Young-diagram inequalities for an SU(4) strip with three sites and two octagons per cell

For each n ∈ ℤ, the sites aₙ, bₙ and cₙ have four states (colours), P swaps two sites, and

H = Σₙ [2 [P(aₙ, bₙ) + P(bₙ, cₙ₊₁) + P(aₙ, cₙ)] − P(cₙ, aₙ₊₂)].

Bound the ground-state energy per cell, e, in exact rationals.

Bounds and percentage ranges are rounded outwards (lower ends down, upper ends up), but values after ≈ are rounded to the nearest. The gap and percentages come from the printed bounds.

Averaged over n, let x = ⟨P(aₙ, bₙ) + P(bₙ, cₙ₊₁)⟩/2, y = ⟨P(aₙ, cₙ)⟩ and z = ⟨P(cₙ, aₙ₊₂)⟩, so that e = 4x + 2y − z. A block here is two groups of sites, with one coupling inside each and one between them. The sum P(A) of all swaps in a group equals Σ(column − row) over the boxes of its Young diagram, which has at most four rows and is written by row lengths. The swaps across are P(A; B) = P(A ∪ B) − P(A) − P(B), and α⊗β → γ gives the diagrams of A, B and A ∪ B. A block's lowest level, averaged over its images under the lattice's symmetries, is a linear inequality on the means, and a linear program combines these.

Single bonds give x ≥ −1, y ≥ −1 and z ≤ 1, so e ≥ −4 − 2 − 1 = −7. Such blocks of three, four, five or six gain nothing in x, y and z alone.

Bring in the uncoupled p = ⟨P(bₙ, cₙ) + P(bₙ, aₙ₊₁)⟩/2, which must cancel in the end:
- 2P(b₁, c₁; a₁) − P(b₁, c₁) is least for [11]⊗[1] → [111], at 2(−3 + 1) − (−1) = −3, tied with [2]⊗[1] → [21], so 2x + 2y − p ≥ −3.
- P(a₁, c₁, a₂, c₂; b₁) is least for [211]⊗[1] → [2111], at −5 + 2 = −3, so x + p ≥ −3/2.
Then e = x + (2x + 2y − p) + (x + p) − z ≥ −1 − 3 − 3/2 − 1 = −13/2 = −6.5. An optimal point is x = −1, y = −3/4, z = 1, p = −1/2.

Bring in the uncoupled q = ⟨P(aₙ, cₙ₊₁)⟩, which must cancel in the end:
- P(a₁, b₁, a₂, b₂; c₂) is least for [211]⊗[1] → [2111], at −5 + 2 = −3, so x + y + p + q ≥ −3.
- 2P(a₁, c₂; b₁) − P(a₁, c₂) is least for [11]⊗[1] → [111], at 2(−3 + 1) − (−1) = −3, tied with [2]⊗[1] → [21], so 4x − q ≥ −3.
Then e = (4/5)(2x + 2y − p) + (2/5)(x + y + p + q) + (2/5)(x + p) + (2/5)(4x − q) − z ≥ −12/5 − 6/5 − 3/5 − 6/5 − 1 = −32/5 = −6.4. An optimal point is x = −9/10, y = −9/10, z = 1, p = −3/5, q = −3/5.

All two-group blocks of up to six among nine consecutive sites (ordered a₁, b₁, c₁, a₂, …), with 17 unknowns, give e ≥ −221/35 ≈ −6.3143 from 8 inequalities, a separate certificate that is not printed. The uncoupled p and q were picked with hindsight, by trying subsets of the means in this program's certificate.

From above, take products of antisymmetrized blocks. A swap is −1 inside one, and between blocks its mean is the chance of equal colours. Periods of 1, 2, 3 and 4 cells were searched.
- Single sites, repeated every three cells: give colour 1 to a₁, b₂, c₂, b₃, colour 2 to b₁, c₁, a₃ and colour 3 to a₂, c₃. Then x = 0, y = 0 and z = 1, so e ≤ −1.
- Pairs, repeated every four cells: antisymmetrize a₁c₁ in colours {1, 2}, b₁c₂ in colours {3, 4}, a₂b₂ in colours {1, 2}, a₃c₃ in colours {3, 4}, b₃c₄ in colours {1, 2} and a₄b₄ in colours {3, 4}. Then x = (4×0 − 4×1)/8 = −1/2, y = (−2×1 + 2×0)/4 = −1/2 and z = (2×0 + 2×1/2)/4 = 1/4, so e ≤ −13/4 = −3.25.
- Up to four sites, repeated every four cells: antisymmetrize a₁b₁c₁c₂ in a singlet, a₂b₂a₃c₃ in a singlet and b₃a₄b₄c₄ in a singlet. Then x = (−6×1 + 2×1/4)/8 = −11/16, y = (−3×1 + 1/4)/4 = −11/16 and z = 1/4, so e ≤ −35/8 = −4.375.

Numerically, weighted clusters of 8 sites certify e ≥ −5.806 (0.6 s for the best cluster tried), and a matrix-product state of bond dimension 32 certifies e ≤ −5.126 (22 s). The gap between the rational bounds −221/35 (from all two-group blocks) and −35/8 is 1.94, about 30% of the best upper bound's depth below the infinite-temperature energy of 1.25. By the numerical bounds, the rational lower bound's own error is 26 to 62% of that gap.

The matrix-product state has x = −0.821, y = −0.789, z = 0.264, p = −0.299 and q = −0.362 (uncertified).